Freezing one spin at a time: a lower bound for squaric acid in the Hubbard model

The molecule is C₄H₂O₄, with the SMILES O=C1C(O)=C(O)C1=O. Its eight heavy atoms, numbered in that order, have one π orbital each, and the eight bonds are 1–2–3–4, 5–6, 7–8, 2–7, 3–5 and 5–7. The Hamiltonian is H = −t Σ hᵢⱼ + Σ εᵢnᵢ + U Σ nᵢ↑nᵢ↓, where hᵢⱼ = Σσ (c†ᵢσ cⱼσ + h.c.) hops along a bond. Here t = 1 and U = 4, so energies are in units of t. The site energy εᵢ is −1 on oxygens 1 and 8, −4 on oxygens 4 and 6, and 0 elsewhere.

We bound E₀, the lowest energy of this finite lattice model with 10 π electrons, from below using only 8×8 matrices.

Bounds are rounded outwards (lower ones down, upper ones up), unless marked “about”. Gaps and percentages come from the printed numbers.

The Hückel levels are −4.333, −4.200, −2.299, −1.471, −0.844, 0.434, 0.476 and 2.237, so 10 free electrons close a shell below a gap of 1.278. Minimizing the one-body part and the interaction separately gives about −18.29. From above, the best determinant found, which breaks spin symmetry with |n↑ − n↓| up to 0.85, gives −13.203 and a Lanczos vector of spin 0 over 3136 determinants gives E₀ ≤ −13.897, a correlation energy of 0.694.

Every multiplet has a state with five electrons of each spin. Write H = H↑ + H↓, where H↑ has the up spins' one-body terms and half of the interaction. The down electrons don't move in H↑ (a Falicov–Kimball model), so its minimum is found by freezing them on five atoms, raising those by 2, and filling the lowest five levels. H↓ has the same minimum. There are 56 patterns, in 28 symmetry classes, and all were bounded in interval arithmetic in <0.01 s. These are the lowest eight and the highest two. A bond is cut if just one of its ends holds a frozen electron.

frozen on | equivalent patterns | bonds cut | moving electrons there | energy ≥
{1, 2, 3, 5, 7} | 2 | 3 | 2.08 | −8.8503
{2, 3, 4, 5, 7} | 2 | 3 | 2.12 | −8.6731
{1, 2, 3, 7, 8} | 2 | 3 | 2.22 | −8.3020
{1, 2, 3, 5, 8} | 2 | 5 | 2.35 | −8.1067
{1, 2, 3, 4, 7} | 2 | 3 | 2.28 | −8.0993
{1, 2, 3, 6, 7} | 2 | 5 | 2.31 | −8.0593
{1, 2, 5, 6, 7} | 2 | 3 | 2.33 | −7.9703
{1, 2, 4, 5, 7} | 2 | 5 | 2.37 | −7.9341
{1, 3, 4, 6, 8} | 2 | 5 | 2.85 | −6.3605
{1, 2, 4, 6, 8} | 2 | 5 | 3.10 | −6.1320

With {1, 2, 3, 5, 7} frozen, the filled levels are −4.200, −4.143, −1.376, −0.059 and 0.929, and the next is 2.235. No pattern cuts fewer than its three bonds. Before rounding, the filled levels add up to the table's first energy, so E₀ ≥ 2×(−8.8503) = −17.7006. That closes 13% of the distance from −18.29 to the upper bound and leaves 548% of the correlation energy.

Nothing yet makes the frozen and the moving electrons share one density, as the two spins do at Sᶻ = 0 in any multiplet. Adding Σ wᵢ(nᵢ↑ − nᵢ↓) to H↑ and subtracting it from H↓ leaves H unchanged, and keeps the halves mirror images. A moving electron now pays wᵢ and a frozen one −wᵢ. The table gives mean densities per spin and atom for the pattern above, each rounded on its own, and tuned values of w, with w₁ = 0.

equivalent atoms | frozen | moving | trial state | w
1, 8 | 1/2 | 0.87 | 0.55 | 0
2, 7 | 1 | 0.31 | 0.48 | −0.54
3, 5 | 1 | 0.34 | 0.51 | −0.36
4, 6 | 0 | 0.99 | 0.97 | 0.32

lowest patterns now | bonds cut | filled levels' sum ≥ | Σw over the pattern | energy ≥
{1, 2, 5, 6, 8} | 5 | −7.7485 | −0.58 | −7.1685
{1, 3, 4, 6, 7} | 7 | −7.4246 | −0.26 | −7.1646
{1, 3, 4, 6, 8} | 5 | −6.8812 | 0.28 | −7.1612
{1, 3, 4, 5, 6} | 3 | −7.2321 | −0.08 | −7.1521
{1, 3, 4, 5, 8} | 5 | −7.5366 | −0.4 | −7.1366
{1, 3, 4, 5, 7} | 5 | −8.0655 | −0.94 | −7.1255

So E₀ ≥ 2×(−7.1685) = −14.3370, and the gap shrinks by 88%, to 63% of the correlation energy. For other electron numbers N the same steps give:

U | N | a lowest pattern at w = 0 | bonds cut | E₀ ≥ | with tuned w | E₀ ≤ (determinant)
4 | 8 | {2, 3, 5, 7} | 4 | −22.125 | −16.374 | −15.321
4 | 12 | {1, 2, 3, 5, 7, 8} | 2 | −9.353 | −8.219 | −7.475